Projector identities for a valence-bond solid on an open chain of five sites

H is a sum over bonds i–j of polynomials in x = Sᵢ·Sⱼ (ħ = 1). Enclose its lowest eigenvalue E₀ for
  (a) spins 1/2, 3/2, 2, 3/2, 1/2, with 4x on 1–2, 4–5; 2x² + 15x on 2–3, 3–4
  (b) spins 1, 2, 2, 2, 1, with x on 1–2, 4–5; x³ + 14x² + 62x on 2–3, 3–4
  (c) spins 3/2, 2, 1, 2, 3/2, with 2x on 1–2, 4–5; x² + 4x on 2–3, 3–4
  (d) spins 1/2, 1, 1, 1, 1/2, with x on 1–2, 4–5; x² + 4x on 2–3, 3–4

Bounds are rounded outwards (lower ones down, upper ones up). Percentages come from the rounded numbers as printed.

(a) On a bond of total spin S, x = [S(S+1) − sᵢ(sᵢ+1) − sⱼ(sⱼ+1)]/2, which gives each term's whole spectrum:
bonds | S | x | term
1–2, 4–5 | 1, 2 | −5/4, 3/4 | −5, 3
2–3, 3–4 | 1/2, 3/2, 5/2, 7/2 | −9/2, −3, −1/2, 3 | −27, −27, −7, 63
The least values give E₀ ≥ 2·(−5) + 2·(−27) = −64.

Following Affleck, Kennedy, Lieb and Tasaki, split each spin s into 2s spins ½, put m singlets on each bond, and symmetrize each site. A bond then has S ≤ sᵢ + sⱼ − m. In the valence-bond state,
  1–2, 4–5: m = 1 and S ≤ 1, so x = −5/4 and the term is −5
  2–3, 3–4: m = 2 and S ≤ 3/2, so (2x + 9)(x + 3) = 2x² + 15x + 27 vanishes and the term is −27
This gives ⟨H⟩ = 2·(−5) + 2·(−27) = −64. The bounds meet, so E₀ = −64.

(b) The spectra are
bonds | S | x | term
1–2, 4–5 | 1, 2, 3 | −3, −1, 2 | −3, −1, 2
2–3, 3–4 | 0, 1, 2, 3, 4 | −6, −5, −3, 0, 4 | −84, −85, −87, 0, 536
The least values give E₀ ≥ 2·(−3) + 2·(−87) = −180.

Expanding this state in coherent states shows that its ⟨x⟩ is (sᵢ + 1)(sⱼ + 1) times the mean of Ωᵢ·Ωⱼ for unit vectors with the weight Π(1 − Ωᵢ·Ωⱼ)ᵐ. On a bond in no loop, that mean is −m/(m + 2). In the valence-bond state,
  1–2, 4–5: m = 2 and S ≤ 1, so x = −3 and the term is −3
  2–3, 3–4: m = 2 and S ≤ 2, so (x + 6)(x + 5)(x + 3) = x³ + 14x² + 63x + 90 vanishes and the term is −90 − x, with ⟨x⟩ = 3·3·(−1/2) = −9/2
This gives ⟨H⟩ = 2·(−3) + 2·(−171/2) = −177.

Hence −180 ≤ E₀ ≤ −177, a gap of 15% of the combined range of the leftover multiples of x (20). Numerically (uncertified) E₀ ≈ −177.7441, so the lower bound has 75% of the slack.

(c) The spectra are
bonds | S | x | term
1–2, 4–5 | 1/2, 3/2, 5/2, 7/2 | −9/2, −3, −1/2, 3 | −9, −6, −1, 6
2–3, 3–4 | 1, 2, 3 | −3, −1, 2 | −3, −3, 12
The least values give E₀ ≥ 2·(−9) + 2·(−3) = −24.

In the valence-bond state,
  1–2, 4–5: m = 3 and S ≤ 1/2, so x = −9/2 and the term is −9
  2–3, 3–4: m = 1 and S ≤ 2, so (x + 3)(x + 1) = x² + 4x + 3 vanishes and the term is −3
This gives ⟨H⟩ = 2·(−9) + 2·(−3) = −24. The bounds meet, so E₀ = −24.

(d) The spectra are
bonds | S | x | term
1–2, 4–5 | 1/2, 3/2 | −1, 1/2 | −1, 1/2
2–3, 3–4 | 0, 1, 2 | −2, −1, 1 | −4, −3, 5
The least values give E₀ ≥ 2·(−1) + 2·(−4) = −10.

In the valence-bond state,
  1–2, 4–5: m = 1 and S ≤ 1/2, so x = −1 and the term is −1
  2–3, 3–4: m = 1 and S ≤ 1, so (x + 2)(x + 1) = x² + 3x + 2 vanishes and the term is −2 + x, with ⟨x⟩ = 2·2·(−1/3) = −4/3
This gives ⟨H⟩ = 2·(−1) + 2·(−10/3) = −26/3 ≤ −8.6666.

Hence −10 ≤ E₀ ≤ −8.6666, a gap of 22% of the combined range of the leftover multiples of x (6). Numerically E₀ ≈ −8.7478, so the lower bound has 94% of the slack.